Sharing the kinetic energy among the terms of the potential 0.5r^(3/2) + r⁴ in four dimensions

In the continuum in four dimensions, H = −∇² + V(r) (ħ = 1, mass ½), with V(r) = 0.5r^(3/2) + r⁴. Bound the lowest level E for ℓ = 0, ℓ = 2 and ℓ = 4 by splitting H into two one-term problems. Errors, in brackets, are relative to the kinetic energy.

Bounds are rounded outwards (lower ones down, upper ones up), and the scaled levels ε are rounded down. Errors come from the printed numbers.

Give each term a share x of T = −∇². The lowest level of a sum is at least the sum of the lowest levels, which by scaling are 0.5^(4/7) x^(3/7) ε for 0.5r^(3/2) and x^(2/3) ε for r⁴. Each ε is the level for coefficients of unit size. It depends on λ, where the centrifugal term is (λ² − ¼)/r². Validated node counts bound ε from below. The best shares make ⟨T⟩ equal in the pieces' own ground states. Next, λ²/r² can have its own shares y, so that a piece's kinetic part is proportional to x(−d²/dr² − 1/(4r²)) + yλ²/r², and its own λ is λ√(y/x). The best y make the pieces agree on ⟨1/r²⟩ too. Moments are uncertified, as is a piece's slack, which is its energy in the true state minus its lowest level. Errors are measured from the middle of the true level's interval.

For ℓ = 0, λ = 1, and the true level has 5.91227 < E < 5.91228, ⟨T⟩ ≈ 3.73 and ⟨1/r²⟩ ≈ 1.74. With ε = 3.49335 and 5.39422, equal shares give 1.747 + 3.398, or E ≥ 5.14 (21%), and ⟨T⟩ ≈ 1.50 and 4.53. Shares 0.101 and 0.899 give 0.88005 + 5.02460, or E ≥ 5.9046 (0.21%), with ⟨T⟩ ≈ 3.73 and 3.73, and ⟨1/r²⟩ ≈ 1.92 and 1.72. With both kinds of share:
term | x | y | own λ | ε | level | ⟨1/r²⟩ | share of slack
0.5r^(3/2) | 0.084 | 0.123 | 1.2101 | 3.81456 | 0.88798 | 1.74 | 92%
r⁴ | 0.916 | 0.877 | 0.97848 | 5.32301 | 5.02058 | 1.74 | 8%
This sums to E ≥ 5.9085 (0.10%), so y removes 51% of the error. The radial function exp(−½(r/b)²) has ⟨H⟩ ≈ 2/b² + 0.80418b^(3/2) + 6b⁴. At b = 0.729 that is 3.7634 + 0.5005 + 1.6946, so E ≤ 5.959 (1.3%). The radial function exp(−½(r/b)^2.4) has ⟨H⟩ ≈ 2.750866/b² + 0.642991b^(3/2) + 3.07746b⁴. At b = 0.859 that is 3.72806 + 0.51191 + 1.67558, so E ≤ 5.9156 (0.089%).

For ℓ = 2, λ = 3, and the true level has 13.62435 < E < 13.62436, ⟨T⟩ ≈ 8.76 and ⟨1/r²⟩ ≈ 0.699. With ε = 6.4089 and 12.8431, equal shares give 3.204 + 8.091, or E ≥ 11.29 (27%), and ⟨T⟩ ≈ 2.75 and 10.8. Shares 0.0657 and 0.9343 give 1.34279 + 12.27423, or E ≥ 13.6170 (0.084%), with ⟨T⟩ ≈ 8.76 and 8.76, and ⟨1/r²⟩ ≈ 0.741 and 0.696. With both kinds of share:
term | x | y | own λ | ε | level | ⟨1/r²⟩
0.5r^(3/2) | 0.047 | 0.0737 | 3.7567 | 7.45055 | 1.35229 | 0.699
r⁴ | 0.953 | 0.9263 | 2.9577 | 12.6706 | 12.27041 | 0.699
This sums to E ≥ 13.6227 (0.019%), so y removes 77% of the error. The radial function r² exp(−½(r/b)^2.4) has ⟨H⟩ ≈ 6.02906/b² + 1.02504b^(3/2) + 8.63882b⁴. At b = 0.83 that is 8.75172 + 0.77510 + 4.09984, so E ≤ 13.6267 (0.027%).

For ℓ = 4, λ = 5, and the true level has 22.569334 < E < 22.569335, ⟨T⟩ ≈ 14.6 and ⟨1/r²⟩ ≈ 0.473. With ε = 9.1124 and 21.59, equal shares give 4.56 + 13.60, or E ≥ 18.1 (31%), and ⟨T⟩ ≈ 3.91 and 18.1. Shares 0.0495 and 0.9505 give 1.69107 + 20.87152, or E ≥ 22.5625 (0.047%), with ⟨T⟩ ≈ 14.6 and 14.6, and ⟨1/r²⟩ ≈ 0.493 and 0.472. With both kinds of share:
term | x | y | own λ | ε | level | ⟨1/r²⟩
0.5r^(3/2) | 0.033 | 0.0537 | 6.3782 | 10.8975 | 1.699758 | 0.473
r⁴ | 0.967 | 0.9463 | 4.9462 | 21.3407 | 20.868584 | 0.473
This sums to E ≥ 22.56834 (0.0068%), so y removes 85% of the error. The radial function r⁴ exp(−½(r/b)^2.4) has ⟨H⟩ ≈ 9.59198/b² + 1.33582b^(3/2) + 16.2098b⁴. At b = 0.809 that is 14.65586 + 0.97201 + 6.94339, so E ≤ 22.5713 (0.013%).